Ising frustrated two-leg ladder, with J₁, J₂, J₃, J₄, J₅, J₆ and h

Each cell of an infinite frustrated two-leg ladder has spins a and b, each ±1. A prime marks a spin of the previous cell, and a double prime one of the cell before that. The energy is the sum over cells of w = J₁ab + J₂(aa′ + bb′) + J₃(ab′ + ba′) + J₄aba′b′ + J₅(aa″ + bb″) + J₆(aba′ + abb′ + aa′b′ + ba′b′) − h(a + b). Bound the least energy per cell, E₀, over all sequences, for (J₁, J₂, J₃, J₄, J₅, J₆, h) = (−1, 1, 3, −2, 7, 3, 9), (−3, 8, 1, 3, 5, 4, 20) and (2, −1, 2, 3, 1, 1, 2).

Write a cell (a, b) as U = ++, X = +−, Y = −+ or D = −−. A sequence is a walk v → v′ on 16 states, the last two cells, and w(x) is the cost of appending x. For any function u, u(v′) − u(v) telescopes, so E₀ ≥ min [w + u(v′) − u(v)] over all steps. Any cycle's mean cost is an upper bound, and the best u reaches the minimum mean cycle.

For (−1, 1, 3, −2, 7, 3, 9), no step is cheaper than appending U to DD, so E₀ ≥ −1 − 2 − 6 − 2 − 14 − 18 = −43. Howard's policy iteration chooses one step p from each state, at first the cheapest. It keeps the best cycle, reroutes the states that miss it, and solves u(v) = w − (cycle mean) + u(v′) along p. The next round takes the steps of least w + u(v′). The table gives each round's p, after rerouting, and its u.

v | w(U) | w(X) | w(Y) | w(D) | p₁ | u₁ | p₂ | u₂ | p₃ | u₃ | p₄ | u₄ | p₅ | u₅
UU | 13 | −3 | −3 | −7 | D | 0 | D | 0 | D | 0 | D | 0 | D | 0
UX | −9 | −5 | 3 | 11 | U | 0 | X | 20 | D | 18 | D | 18 | D | 18
UY | −9 | 3 | −5 | 11 | U | 0 | Y | 26 | D | 18 | D | 18 | D | 18
UD | −15 | 9 | 9 | −3 | X | −6 | D | −10 | D | −10 | D | −10 | D | −10
XU | −1 | 11 | −17 | 7 | Y | −4 | D | 14 | D | 14 | D | 14 | D | 14
XX | −23 | 9 | −11 | 25 | U | −14 | U | 8 | U | 8 | U | 8 | U | 8
XY | −23 | 17 | −19 | 25 | U | −14 | Y | 12 | Y | 10 | U | 8 | Y | 6
XD | −29 | 23 | −5 | 11 | Y | −20 | U | −10 | U | −10 | U | −10 | U | −10
YU | −1 | −17 | 11 | 7 | X | −4 | X | 20 | D | 14 | D | 14 | D | 14
YX | −23 | −19 | 17 | 25 | U | −14 | X | 6 | X | 6 | X | 6 | X | 6
YY | −23 | −11 | 9 | 25 | U | −14 | U | 14 | X | 12 | U | 8 | U | 8
YD | −29 | −5 | 23 | 11 | X | −20 | U | −10 | U | −10 | U | −10 | U | −10
DU | −15 | −3 | −3 | 21 | U | −2 | U | 2 | U | 2 | U | 2 | U | 2
DX | −37 | −5 | 3 | 39 | U | −28 | U | −6 | U | −6 | U | −6 | U | −6
DY | −37 | 3 | −5 | 39 | U | −28 | U | 0 | U | −6 | U | −6 | U | −6
DD | −43 | 9 | 9 | 25 | U | −32 | U | −24 | U | −24 | U | −24 | U | −24

Gaps are relative to the full range of the energy per cell, from the minimum to the maximum mean cycle, 48.
Round 1: repeating (UYUX) gives E₀ ≤ −13. The worst step, UD → DD, gives E₀ ≥ −3 − 32 + 6 = −29, a gap of 33%.
Round 2: repeating (DDUU) gives E₀ ≤ −17. The worst step, UY → YD, gives E₀ ≥ 11 − 10 − 26 = −25, a gap of 17%.
Round 3: repeating (DDUU) gives E₀ ≤ −17. The worst step, YY → YU, gives E₀ ≥ −23 + 14 − 12 = −21, a gap of 8.3%.
Round 4: repeating (DDUU) gives E₀ ≤ −17. The worst step, XY → YY, gives E₀ ≥ −19 + 8 − 8 = −19, a gap of 4.2%.
Round 5: repeating (DDUU) gives E₀ ≤ −17. Take u = u₅. Then no excess Δ = w + u(v′) − u(v) + 17 is negative:

v | u | Δ(U) | Δ(X) | Δ(Y) | Δ(D)
UU | 0 | 30 | 32 | 32 | 0
UX | 18 | 4 | 2 | 8 | 0
UY | 18 | 4 | 8 | 2 | 0
UD | −10 | 14 | 30 | 30 | 0
XU | 14 | 2 | 32 | 4 | 0
XX | 8 | 0 | 26 | 4 | 24
XY | 6 | 2 | 34 | 0 | 26
XD | −10 | 0 | 44 | 16 | 14
YU | 14 | 2 | 4 | 32 | 0
YX | 6 | 2 | 0 | 34 | 26
YY | 8 | 0 | 4 | 26 | 24
YD | −10 | 0 | 16 | 44 | 14
DU | 2 | 0 | 30 | 30 | 26
DX | −6 | 0 | 26 | 32 | 52
DY | −6 | 0 | 32 | 26 | 52
DD | −24 | 0 | 44 | 44 | 42

Δ vanishes along DD → DU → UU → UD → DD, which repeats (UUDD), so E₀ = J₁ + J₄ − 2J₅ = −17. No other cycle ties. A cheapest fault, …(UUDD) UUDUUDD (UUDD)…, pays 14 on UD → DU. Now vary J₂ alone. As E₀ is concave, certificates at the crossings and limits (not shown) prove the whole table.

a ground state | E₀ | range
(X) | 7 + 2J₂ | J₂ ≤ −17
(UXXUYY) | (2J₂ − 47)/3 | −17 ≤ J₂ ≤ −2
(UUDD) | −17 | −2 ≤ J₂ ≤ 8
(UUD) | (−35 − 2J₂)/3 | 8 ≤ J₂ ≤ 25/2
(UD) | 5 − 2J₂ | J₂ ≥ 25/2

For (−3, 8, 1, 3, 5, 4, 20), no step is cheaper than appending U to DD, so E₀ ≥ −3 − 16 − 2 + 3 − 10 − 40 = −68.

v | w(U) | w(X) | w(Y) | w(D) | p₁ | u₁ | p₂ | u₂ | p₃ | u₃
UU | 4 | −8 | −8 | 12 | X | 23 | X | 23 | X | 23
UX | −44 | 20 | −8 | 32 | U | 0 | U | 0 | U | 0
UY | −44 | −8 | 20 | 32 | U | 0 | U | 0 | U | 0
UD | −48 | 8 | 8 | 32 | U | 21 | X | 19 | U | 6
XU | −6 | 2 | −18 | 22 | Y | 13 | Y | 13 | Y | 13
XX | −54 | 30 | −18 | 42 | U | −10 | U | −10 | U | −10
XY | −54 | 2 | 10 | 42 | U | −10 | U | −10 | U | −10
XD | −58 | 18 | −2 | 42 | U | 11 | Y | 9 | U | −4
YU | −6 | −18 | 2 | 22 | X | 13 | X | 13 | X | 13
YX | −54 | 10 | 2 | 42 | U | −10 | U | −10 | U | −10
YY | −54 | −18 | 30 | 42 | U | −10 | U | −10 | U | −10
YD | −58 | −2 | 18 | 42 | U | 11 | X | 9 | U | −4
DU | −16 | −8 | −8 | 32 | U | 38 | X | 23 | X | 23
DX | −64 | 20 | −8 | 52 | U | −20 | U | −20 | U | −20
DY | −64 | −8 | 20 | 52 | U | −20 | U | −20 | U | −20
DD | −68 | 8 | 8 | 52 | U | 1 | U | −14 | U | −14

Gaps are relative to the full range, 83.
Round 1: repeating (UYUX) gives E₀ ≤ −31. A worst step, DU → UX, gives E₀ ≥ −8 − 38 = −46, a gap of 18%.
Round 2: repeating (UYUX) gives E₀ ≤ −31. A worst step, UD → DU, gives E₀ ≥ −48 + 23 − 19 = −44, a gap of 16%.
Round 3: repeating (UYUX) gives E₀ ≤ −31. Take u = u₃. Then no excess Δ = w + u(v′) − u(v) + 31 is negative:

v | u | Δ(U) | Δ(X) | Δ(Y) | Δ(D)
UU | 23 | 35 | 0 | 0 | 26
UX | 0 | 0 | 41 | 13 | 59
UY | 0 | 0 | 13 | 41 | 59
UD | 6 | 0 | 13 | 13 | 43
XU | 13 | 35 | 20 | 0 | 46
XX | −10 | 0 | 61 | 13 | 79
XY | −10 | 0 | 33 | 41 | 79
XD | −4 | 0 | 33 | 13 | 63
YU | 13 | 35 | 0 | 20 | 46
YX | −10 | 0 | 41 | 33 | 79
YY | −10 | 0 | 13 | 61 | 79
YD | −4 | 0 | 13 | 33 | 63
DU | 23 | 15 | 0 | 0 | 46
DX | −20 | 0 | 61 | 33 | 99
DY | −20 | 0 | 33 | 61 | 99
DD | −14 | 0 | 33 | 33 | 83

Δ vanishes along UY → YU → UX → XU → UY, which repeats (UXUY), so E₀ = −J₄ − 2J₆ − h = −31. No other cycle ties. A cheapest fault, …(UXUY) XUY (UXUY)…, pays 13 on UY → YX. Now vary h ≥ 0 alone.

a ground state | E₀ | range
(UDD) | (2h − 44)/3 | 0 ≤ h ≤ 1
(UXY) | (−40 − 2h)/3 | 1 ≤ h ≤ 7
(UXUY) | −11 − h | 7 ≤ h ≤ 55
(U) | 44 − 2h | h ≥ 55

For (2, −1, 2, 3, 1, 1, 2), no step is cheaper than appending Y to XU, so E₀ ≥ −2 − 3 − 2 − 2 = −9.

v | w(U) | w(X) | w(Y) | w(D) | p₁ | u₁ | p₂ | u₂
UU | 9 | −7 | −7 | 5 | X | 0 | X | 0
UX | −5 | −5 | 7 | 3 | U | 0 | U | 0
UY | −5 | 7 | −5 | 3 | U | 0 | U | 0
UD | 1 | −3 | −3 | 5 | X | 0 | X | 0
XU | 7 | −5 | −9 | 7 | Y | −2 | Y | −2
XX | −7 | −3 | 5 | 5 | U | −2 | U | −2
XY | −7 | 9 | −7 | 5 | U | −2 | U | −2
XD | −1 | −1 | −5 | 7 | Y | −2 | Y | −2
YU | 7 | −9 | −5 | 7 | X | −2 | X | −2
YX | −7 | −7 | 9 | 5 | U | −2 | U | −2
YY | −7 | 5 | −3 | 5 | U | −2 | U | −2
YD | −1 | −5 | −1 | 7 | X | −2 | X | −2
DU | 5 | −7 | −7 | 9 | X | 0 | X | 0
DX | −9 | −5 | 7 | 7 | U | −4 | U | −4
DY | −9 | 7 | −5 | 7 | U | −4 | U | −4
DD | −3 | −3 | −3 | 9 | U | 4 | X | 0

Gaps are relative to the full range, 16.
Round 1: repeating (UYUX) gives E₀ ≤ −7. A worst step, DD → DX, gives E₀ ≥ −3 − 4 − 4 = −11, a gap of 25%.
Round 2: repeating (UYUX) gives E₀ ≤ −7. Take u = u₂. Then no excess Δ = w + u(v′) − u(v) + 7 is negative:

v | u | Δ(U) | Δ(X) | Δ(Y) | Δ(D)
UU | 0 | 16 | 0 | 0 | 12
UX | 0 | 0 | 0 | 12 | 8
UY | 0 | 0 | 12 | 0 | 8
UD | 0 | 8 | 0 | 0 | 12
XU | −2 | 16 | 4 | 0 | 16
XX | −2 | 0 | 4 | 12 | 12
XY | −2 | 0 | 16 | 0 | 12
XD | −2 | 8 | 4 | 0 | 16
YU | −2 | 16 | 0 | 4 | 16
YX | −2 | 0 | 0 | 16 | 12
YY | −2 | 0 | 12 | 4 | 12
YD | −2 | 8 | 0 | 4 | 16
DU | 0 | 12 | 0 | 0 | 16
DX | −4 | 0 | 4 | 16 | 16
DY | −4 | 0 | 16 | 4 | 16
DD | 0 | 4 | 0 | 0 | 16

Δ vanishes along UY → YU → UX → XU → UY, which repeats (UXUY), so E₀ = −J₄ − 2J₆ − h = −7. Other cycles, such as (UXUYY) and (UXXUY), have no excess either. In all, 8 steps on 6 states lie on such cycles. The largest eigenvalue of their adjacency matrix is the root 1.3247 of x³ − x − 1, whose logarithm, 0.281, is the residual entropy per cell. Now vary J₆ alone.

a ground state | E₀ | range
(U) | 5 + 4J₆ | J₆ ≤ −3
(XXDYYD) | (4J₆ − 9)/3 | −3 ≤ J₆ ≤ −3/2
(UXDY) | −5 | −3/2 ≤ J₆ ≤ −1/2
(UXXUYY) | (−17 − 4J₆)/3 | −1/2 ≤ J₆ ≤ 1
(UXUY) | −5 − 2J₆ | 1 ≤ J₆ ≤ 9
(D) | 13 − 4J₆ | J₆ ≥ 9